Sobolev-type inequalities for a quartic-plus-octic potential in three dimensions

A particle in three dimensions has H = −∇² + V with V = 9r⁸ + r⁴/2 (ħ²/2m = 1). E₀ is its lowest energy with angular momentum ℓ = 3. Bound E₀ from below by integrals over the classically allowed region.

Bounds are rounded outwards (lower ones down, upper ones up), and integrals are rounded up. Gaps and percentages come from the rounded numbers as printed.

Writing ψ = r³Yf(r), with Y a spherical harmonic, makes f a radial function in 9 dimensions, with ∇²f = f″ + 8f′/r and weight r⁸.

On the line, a well −v binds with energy at most κ², where κ^(2p − 1) = Cₚ∫vᵖ, C₁ = 1/2, C₂ = 3/16 and C₃ = 5/36 (Keller's sharp form of Sobolev's inequality). In the variable ln r, H ≥ μ says that the well r²(μ − V) binds with κ ≤ 7/2. V increases, so for μ = V(R) it is enough that Cₚ∫r^(2p − 1)(μ − V)ᵖ dr over (0, R) is at most (7/2)^(2p − 1).

With r = Rs, μ − V = a(1 − s⁸) + b(1 − s⁴), where a = 9R⁸ and b = R⁴/2. Let Iₚ = ∫r^(2p − 1)(μ − V)ᵖ over (0, R).

I₁ = R²(2a/5 + b/3) = 18R¹⁰/5 + R⁶/6. At R = 1.05, with each term rounded up, that is at most 5.865 + 0.224 = 6.089, within the allowed 7, so E₀ ≥ 9·1.05⁸ + (1/2)·1.05⁴ > 13.9.

I₂ = R⁴(2a²/15 + 5ab/24 + b²/12) = 54R²⁰/5 + 15R¹⁶/16 + R¹²/48. At R = 1.16, with each term rounded up, that is at most 210.2 + 10.1 + 0.2 = 220.5, within the allowed 686/3, so E₀ ≥ 9·1.16⁸ + (1/2)·1.16⁴ > 30.4.

I₃ = R⁶(64a³/1155 + 1888a²b/15015 + 16ab²/165 + 8b³/315) = 15552R³⁰/385 + 25488R²⁶/5005 + 12R²²/55 + R¹⁸/315. At R = 1.16, with each term rounded up, that is at most 3468 + 242 + 6 + 1 = 3717, within the allowed 151263/40, so E₀ ≥ 9·1.16⁸ + (1/2)·1.16⁴ > 30.4.

Upper bound. The mean energy of any trial state is at least E₀. The state f = e^(−ar²/2) has ⟨rⁿ⁺²⟩/⟨rⁿ⟩ = (n + 9)/(2a), and kinetic energy 9a/2. So ⟨H⟩ = 9a/2 + 173745/(16a⁴) + 99/(8a²), which has a minimum near a = 6.29, and a = 6 gives E₀ ≤ 27 + 2145/256 + 11/32 = 9145/256 < 35.8.

So 30.4 ≤ E₀ ≤ 35.8, a gap of 16% of the height above the bottom of the well. Numerically (uncertified) E₀ ≈ 34.12. On the same scale the lower bounds 13.9, 30.4 and 30.4 miss it by 59%, 11% and 11%, and the upper by 4.9%.